11 + 2 unequal charges on the sphere S² with the inverse-cube repulsion 1/r³

13 classical particles lie on the unit sphere in ℝ³: 11 of kind A with charge q = 1 and 2 of kind B with charge q = 3. A pair at chord distance r has the energy qq′ times 1/r³. Enclose the lowest total energy E₀.

Bounds are rounded outwards (lower ones down, upper ones up). Unless stated otherwise, gaps come from the printed bounds.

With t = x·y = 1 − r²/2, two unit charges have f(t) = 1/(2 − 2t)^(3/2). The zonal polynomials of S² are P₁ = t, P₂ = (3t² − 1)/2, P₃ = (5t³ − 3t)/2, P₄ = (35t⁴ − 30t² + 3)/8, … By the addition theorem, Σ_ij z_i z_j P_k(t_ij) ≥ 0 for any weights z.

First take z = q. Then any h = Σ c_k P_k ≤ f with c₁, c₂, … ≥ 0 gives E₀ ≥ [289c₀ − 29h(1)]/2, as Σq = 17 and Σq² = 29. That is the Delsarte–Yudin problem for M = 289/29 ≈ 9.966 equal particles. If their low multipoles vanished, a particle's partners would have Σ t^j = M⟨t^j⟩ − 1, with the uniform average ⟨t^j⟩, that is −1, 2.3218, −1, 0.9931, −1, … The best h of degree m touches f at the nodes t of their Gauss or Radau rule, with weights w, and proves 14.5 Σ w f. The table uses the unrounded t and w.
m | t (w) | f(t) | lower bound
1 | −0.112 (8.97) | 0.3017 | 39.2
2 | −1 (2.13), 0.166 (6.83) | 0.1250, 0.4642 | 49.8
3 | −0.667 (3.98), 0.332 (4.99) | 0.1642, 0.6476 | 56.29
4 | −1 (0.54), −0.561 (3.77), 0.356 (4.66) | 0.1250, 0.1812, 0.6845 | 57.08

A single h touches f at the same t for all pairs, whatever their charges. Instead give pairs of the kinds a and b their own h_ab = c_ab + Σ G_k[a, b] P_k ≤ f. If the matrices G_k are positive semidefinite, each multipole term T_k = ½ Σ_ij q_i q_j G_k[a_i, a_j] P_k(t_ij) is nonnegative, and E is a constant plus Σ_pairs qq′(f − h_ab) + Σ T_k. A certificate of degree 4, checked in interval arithmetic, is
h_AA = 0.83178 + 1.4916 P₁ + 1.2956 P₂ + 0.787 P₃ + 0.276 P₄
h_AB = 0.68071 + 1.0382 P₁ + 0.7331 P₂ + 0.3311 P₃ + 0.0782 P₄
h_BB = 0.54989 + 0.7227 P₁ + 0.4149 P₂ + 0.1393 P₃ + 0.0222 P₄
The G_k pass an exact positivity test, with determinants 0.00012, 0.00011, 1.9×10⁻⁶, 1.2×10⁻⁵. The constant is qq′c_ab for each pair, less ½q² Σ_k G_k[a, a] for each particle:
E₀ ≥ 55 × 0.83178 + 66 × 0.68071 + 9 × 0.54989 − 5.5 × 3.8502 − 9 × 1.2991 = 62.75577.

Semidefinite programs give the best certificates. The middle columns are the dual optimum's nearest shell with at least 0.05 partners, as t (partners), and are uncertified.
degree | A around A | A around B | B around B | lower bound | seconds
1 | −0.032 (10) | −0.15 (11) | −0.281 (1) | 39.6 | 0.07
2 | 0.276 (7.06) | 0.111 (9.9) | −1 (1) | 51.2 | 0.1
4 | 0.549 (4.09) | 0.293 (6.82) | −0.847 (0.89) | 62.76 | 0.2
5 | 0.555 (3.85) | 0.347 (6.02) | −0.732 (1) | 63.586 | 0.2
6 | 0.552 (3.88) | 0.356 (5.87) | −0.646 (0.67) | 63.622 | 0.3
10 | 0.554 (3.85) | 0.353 (5.89) | −0.614 (0.76) | 63.646 | 0.5
18 | 0.555 (3.84) | 0.354 (5.88) | −0.616 (0.79) | 63.654 | 0.95

The best of 800 numerical descents (point group C2v) has its nearest pairs in these ranges (up to four in a row).
pairs | t (partners) | energy of all such pairs
A around A | 0.58 to 0.51 (3.82), −0.13 to −0.25 (2.73), −0.32 to −0.43 (1.27), −0.65 (0.36) | 32.399
A around B | 0.43 to 0.36 (4), 0.25 (2), −0.38 (2), −0.53 (2) | 30.056
B around B | −0.63 (1) | 1.527
So 63.654 ≤ E₀ ≤ 63.982. Relative to the upper bound, the gap is 11% with a single h of degree 4, and with matrices 38% at degree 1, 20% at 2, 1.9% at 4, 0.62% at 5, 0.56% at 6, 0.53% at 10 and 0.51% at 18.

From unrounded values, the last gap comes from f − h on AB pairs (36%), f − h on AA pairs (16%), T₄ (12%), T₆ (10%) and other terms, each no larger (26% in all). In the degree-18 certificate, the top eigenvectors of G₁, G₂, …, times the charges, weight a B 2, 1.59, 1.1, 0.49, −0.45 times as much as an A, against the charge ratio 3.